Moment bounds for two spin-1 ions joined by two ligands at 95°

The cluster has eight orbitals and 12 electrons, with model parameters in eV:
- ions A and B: orbitals d₁ and d₂ at ε = −4.4; U = 5, J = 0.8
- ligands L and M: orbitals x and y at ε = −8; U = 4, J = 0.8
Each atom has Σ εᵢnᵢ + U Σ nᵢ↑nᵢ↓, plus Kanamori's (U − 5J/2)nᵢnⱼ − 2J Sᵢ·Sⱼ + J(c†ᵢ↑c†ᵢ↓cⱼ↓cⱼ↑ + h.c.) for each pair of its orbitals. The hopping −t Σσ (c†ᵢσ cⱼσ + h.c.) has t = 1.11 for A(d₁)–L(x) and A(d₁)–M(x); t = −1.11 for B(d₁)–L(x) and B(d₁)–M(x); t = 1.01 for A(d₁)–L(y), B(d₁)–L(y), A(d₁)–M(y) and B(d₁)–M(y).

E(S) is this finite model's lowest energy with total spin S, measured from −44.4 eV, the rounded minimum without hopping. Do high-degree operators on single atoms or bilinears between atoms give the better lower bound?

Bounds are rounded outwards (lower ones down, upper ones up). Gaps and percentages come from the printed numbers, and those marked ≤ are rounded up.

Writing n(s) for n electrons with spin s, the interacting atoms have these lowest energies at and near their fillings:
- A and B: 1(1/2) at −4.4; 2(0) at −4.6; 2(1) at −6.2; 3(1/2) at −2.2
- L and M: 2(0) at −12.8; 2(1) at −14.4; 3(1/2) at −16; 4(0) at −16

Without hopping, a lowest state has 2(1) on A, 4(0) on L, 4(0) on M and 2(1) on B, at −6.2 − 16 − 16 − 6.2. With it, numerical eigenvectors give E(0) ≤ −1.81045, E(1) ≤ −1.81158 and E(2) ≤ −1.81384. For certified lower bounds we minimize ⟨H⟩ over symmetric moments that make ⟨X†Y⟩ positive semidefinite for X and Y in one list for the whole cluster, in a state annihilated by Σnᵢ − 12, by the total Sᶻ − S and S⁺, and by operators that lead to an impossible sector. The list always has 1, c, c† and the bilinears within each atom.

One route adds the bilinears between atoms, which gives the D, Q and G conditions. The other makes each interacting atom's density matrix positive, and adds the spin-½ parts of its cubic operators c†cc and quintic ones c†c†ccc, with adjoints, in which just one orbital, a hopping one, appears an odd number of times. For example, with A's orbitals numbered in order, the commutator of c₁↑ with that atom's energy is −4.4c₁↑ + 5n₁↓c₁↑ + 2.6n₂↑c₁↑ + 3.4n₂↓c₁↑ − 0.8S⁻₂c₁↓ + 0.8c†₁↓c₂↓c₂↑. Spin dressing adds Sᶻc↑ + S⁻c↓, with an ion's spin and another atom's hopping electron.

constraints | moments for each S | seconds | E(0) ≥ | E(1) ≥ | E(2) ≥ | gap/|E(1)|
atomic density matrices | 111, 225, 225 | 0.4 | −2.368 | −2.350 | −1.8307 | 30%
those + cubic | 283, 569, 569 | 2.0 | −2.061 | −1.993 | −1.81411 | 10%
those + cubic + quintic | 679, 1361, 1361 | 18 | −2.024 | −1.974 | −1.81411 | 9.0%
DQG | 289, 696, 696 | 3.8 | −1.8128 | −1.81175 | −1.81385 | ≤0.01%
DQG + atomic density matrices | 299, 713, 713 | 8.9 | −1.8128 | −1.81175 | −1.81385 | ≤0.01%
both routes | 811, 1737, 1737 | 56 | −1.8126 | −1.81172 | −1.81385 | ≤0.01%
both + spin dressing | 998, 2137, 2137 | 97 | −1.81132 | −1.81172 | −1.81385 | ≤0.01%

For the triplet, which hopping takes down to −1.81 eV, DQG ends within 0.17 meV, while the atomic route leaves 162.42 meV. The trial states put the triplet 2.26 meV above the quintet, and the table proves at least 2.12 meV. These are some uncertified optimal moments for S = 1, each rounded on its own, where a hop is Σσ (c†c + h.c.).

mean of | first row | with cubic | DQG | last row | trial state, symmetrized
electrons in A(d₁) | 1.000 | 1.097 | 1.151 | 1.151 | 1.151
electrons in A(d₂) | 1.292 | 1.101 | 1.000 | 1.000 | 1.000
electrons in L(x) | 1.779 | 1.886 | 1.915 | 1.915 | 1.915
electrons in L(y) | 1.929 | 1.916 | 1.934 | 1.934 | 1.934
electrons in B(d₁) | 1.000 | 1.097 | 1.151 | 1.151 | 1.151
electrons in B(d₂) | 1.292 | 1.101 | 1.000 | 1.000 | 1.000
spin squared on A | 1.634 | 1.748 | 1.810 | 1.810 | 1.810
spin squared on B | 1.634 | 1.748 | 1.810 | 1.810 | 1.810
hop A(d₁)–L(x) | 0.806 | 0.468 | 0.386 | 0.386 | 0.386
hop A(d₁)–L(y) | 0.275 | 0.376 | 0.329 | 0.329 | 0.329
hop L(x)–B(d₁) | −0.806 | −0.468 | −0.386 | −0.386 | −0.386
hop L(y)–B(d₁) | 0.275 | 0.376 | 0.329 | 0.329 | 0.329
spin product of A and B | −0.580 | −0.703 | −0.854 | −0.854 | −0.855

Scaling every hopping changes the comparison as follows.

S | factor | E(S) ≤ | with cubic | gap | DQG | gap
0 | 0.25 | −0.13811 | −0.1400 | 1.4% | −0.13814 | ≤0.03%
0 | 0.5 | −0.52506 | −0.5507 | 4.9% | −0.52538 | 0.061%
0 | 2 | −7.5901 | −7.752 | 2.1% | −7.6007 | 0.14%
0 | 4 | −23.3768 | −23.486 | 0.47% | −23.3843 | 0.032%
1 | 0.25 | −0.13812 | −0.1395 | 1.0% | −0.13814 | ≤0.02%
1 | 0.5 | −0.52526 | −0.5433 | 3.4% | −0.52528 | ≤0.01%
1 | 2 | −6.5132 | −6.822 | 4.7% | −6.5198 | 0.10%
1 | 4 | −18.4785 | −18.684 | 1.1% | −18.4845 | 0.032%
2 | 0.25 | −0.13816 | −0.13817 | ≤0.01% | −0.13817 | ≤0.01%
2 | 0.5 | −0.52567 | −0.52569 | ≤0.01% | −0.52568 | ≤0.01%
2 | 2 | −5.31891 | −5.3200 | 0.020% | −5.31892 | ≤0.01%
2 | 4 | −13.31529 | −13.3168 | 0.011% | −13.31530 | ≤0.01%